Stretching zero-point energy of fluoro(chloromethyl)silane

Consider the 7 bonds of fluoro(chloromethyl)silane (SMILES F[SiH2]CCl), with the dihedral Cl–C–Si–F near 180°, leaving out all other motion: 1 is Si–F (1.633 Å, a = 1.76 Å⁻¹); 2 is C–Si (1.887 Å, a = 1.49 Å⁻¹); 3 is C–Cl (1.815 Å, a = 1.63 Å⁻¹); 4 and 5 are Si–H (1.484 Å, a = 1.46 Å⁻¹); 6 and 7 are C–H (1.100 Å, a = 1.95 Å⁻¹). With Δrᵢ a bond's extension and aᵢ its Morse parameter, let xᵢ = aᵢΔrᵢ ∈ ℝ, pᵢ = −i∂/∂xᵢ and yᵢ = 1 − exp(−xᵢ). Wilson's kinetic matrix and B3LYP/def2-SVP force constants, rounded and without couplings under 0.4%, give symmetric matrices g and f. In cm⁻¹, H = p·gp + y·fy, with

p·gp = 4.62p₁² + 4.46p₂² + 5.01p₃² + 36.9(p₄² + p₅²) + 68.9(p₆² + p₇²) − 0.99p₁p₂ − 0.98(p₁p₄ + p₁p₅) − 2p₂p₃ − 0.89(p₂p₄ + p₂p₅) − 3.2(p₂p₆ + p₂p₇) − 2.7(p₃p₆ + p₃p₇) − 0.96p₄p₅ − 3.4p₆p₇,
y·fy = 42900y₁² + 33000y₂² + 29600y₃² + 35000(y₄² + y₅²) + 35400(y₆² + y₇²) + 1700(y₁y₂ + y₂y₃) + 770y₁y₃ + 1200(y₁y₄ + y₁y₅) + 580(y₂y₄ + y₂y₅) + 470(y₂y₆ + y₂y₇) + 820(y₃y₆ + y₃y₇) + 590y₄y₅.

Bound its lowest eigenvalue E. All claims are about this model, not about experiment.

Bounds, including any figure marked "at least", are rounded outwards (lower ones down, upper ones up); within lower bounds, ε and d·η/2 are rounded up, and the bonds' energies down. The percentages below come from the printed numbers.

Uncoupled, each bond would be a Morse oscillator with energy √(gᵢᵢfᵢᵢ) − gᵢᵢ/4, in all 444.039 + 382.525 + 383.840 + 2·1127.217 + 2·1544.524 = 6553.886. Since |2gᵢⱼpᵢpⱼ| ≤ ε(gᵢᵢpᵢ² + gⱼⱼpⱼ²) for ε = |gᵢⱼ|/√(gᵢᵢgⱼⱼ), and likewise for f, paying for the cross terms leaves the shares (0.814, 0.424, 0.642, 0.913, 0.913, 0.81, 0.81) of the gᵢᵢ and (0.934, 0.917, 0.935, 0.966, 0.966, 0.98, 0.98) of the fᵢᵢ. So E ≥ 387.24 + 238.74 + 297.55 + 2·1058.83 + 2·1377.49 = 5796.17, and with one quantum in bond 2 the next level is at least 6270.82.

Completing a square with any vector field F(x) gives p·gp ≥ div F − F·g⁻¹F. Take F = N(y − η) for a matrix N with diagonal d, so that div F = Σdᵢ(1 − yᵢ), and put η = f⁻¹d/2. What remains is a quadratic form, and

E ≥ tr N − d·η/2 whenever f − Nᵀg⁻¹N ⪰ 0.

For N = diag(403.7, 239.1, 289, 1110.7, 1110.7, 1466.1, 1466.1) that matrix has the pivots 7040, 18600, 11400, 1300, 1170, 2480, 2.68, and E ≥ 6085.4 − 49.42. The choice N = √(gf) makes the matrix vanish. Its trace is half the sum of the harmonic frequencies 674.0, 823.1, 901.0, 2266.9, 2278.0, 3085.1, 3161.8, which before their rounding is at least 6594.907. It has d = (443.67, 376.60, 380.13, 1136.18, 1136.18, 1561.08, 1561.08) and η = (0.00458, 0.00485, 0.00561, 0.0160, 0.0160, 0.0220, 0.0220), whose unrounded values give d·η/2 ≤ 55.418.

From above, take the product of exp(−bᵢ(1 − mᵢ)xᵢ + bᵢyᵢ), with b = (96.36, 86.02, 76.86, 30.8, 30.8, 22.67, 22.67) and means ⟨y⟩ = m = (0.00459, 0.00495, 0.00569, 0.016, 0.016, 0.022, 0.022). Its energy is 3249.82 (kinetic) + 3249.27 (variances) + 55.69 (m·fm). Ritz's method multiplies it by polynomials in y. Each distance below is to the best opposite bound, 6539.489 or 6539.531, relative to the anharmonic correction 55.418.

method | bound | distance | time
N diagonal | ≥ 6035.98 | 909% | 40 ms
N on bonds that meet (31 entries) | ≥ 6538.1 | 2.6% | 50 ms
N full (49 entries) | ≥ 6539.489 | 0.076% | 20 ms
degree 0 (1 function) | ≤ 6554.8 | 28% | 50 ms
degree 2 (36 functions) | ≤ 6539.92 | 0.78% | 60 ms
degree 4 (330 functions) | ≤ 6539.540 | 0.092% | 90 ms
degree 6 (1716 functions) | ≤ 6539.531 | 0.076% | 200 ms

Temple's inequality cannot start, since 6270.82 is 269 below the trial energy. So 6539.489 ≤ E ≤ 6539.531 for fluoro(chloromethyl)silane, and the uncoupled value is too high by at least 14.

Forcing some entries of N to zero, and maximizing its trace again, shows what the 5 kinds of pair with the largest |NᵢⱼNⱼᵢ| are worth; the loss is the fall in the lower bound. Couplings are relative to the geometric mean of the diagonal, and the correlation of the y's is the Ritz state's.

pairs | bonds | in g | in f | correlation | loss
(2,3) | C–Si, C–Cl | −0.212 | 0.027 | −0.126 | 75
(2,6) (2,7) | C–Si, C–H | −0.091 | 0.007 | −0.040 | 92
(6,7) | C–H, C–H | −0.025 | 0 | −0.012 | 38
(1,2) | Si–F, C–Si | −0.109 | 0.023 | −0.066 | 34
(3,6) (3,7) | C–Cl, C–H | −0.073 | 0.013 | −0.035 | 67

For other masses, recalculate the full N, and the Ritz value at degree 6 with b and m adapted to the new g. A deuteron on bond 4 makes g₄₄ = 19.09 and 6224.377 ≤ E ≤ 6224.420. A deuteron on bond 6 makes g₆₆ = 37.12 and 6129.742 ≤ E ≤ 6129.790. In this model deuterium therefore prefers bond 6 (C–H), by at least 94 cm⁻¹.

Gaps and ratios use the printed bounds unless stated. Intermediate decimals and uncertified values are each rounded from full precision. The final lower bound is that of the full N, kept to eight decimals.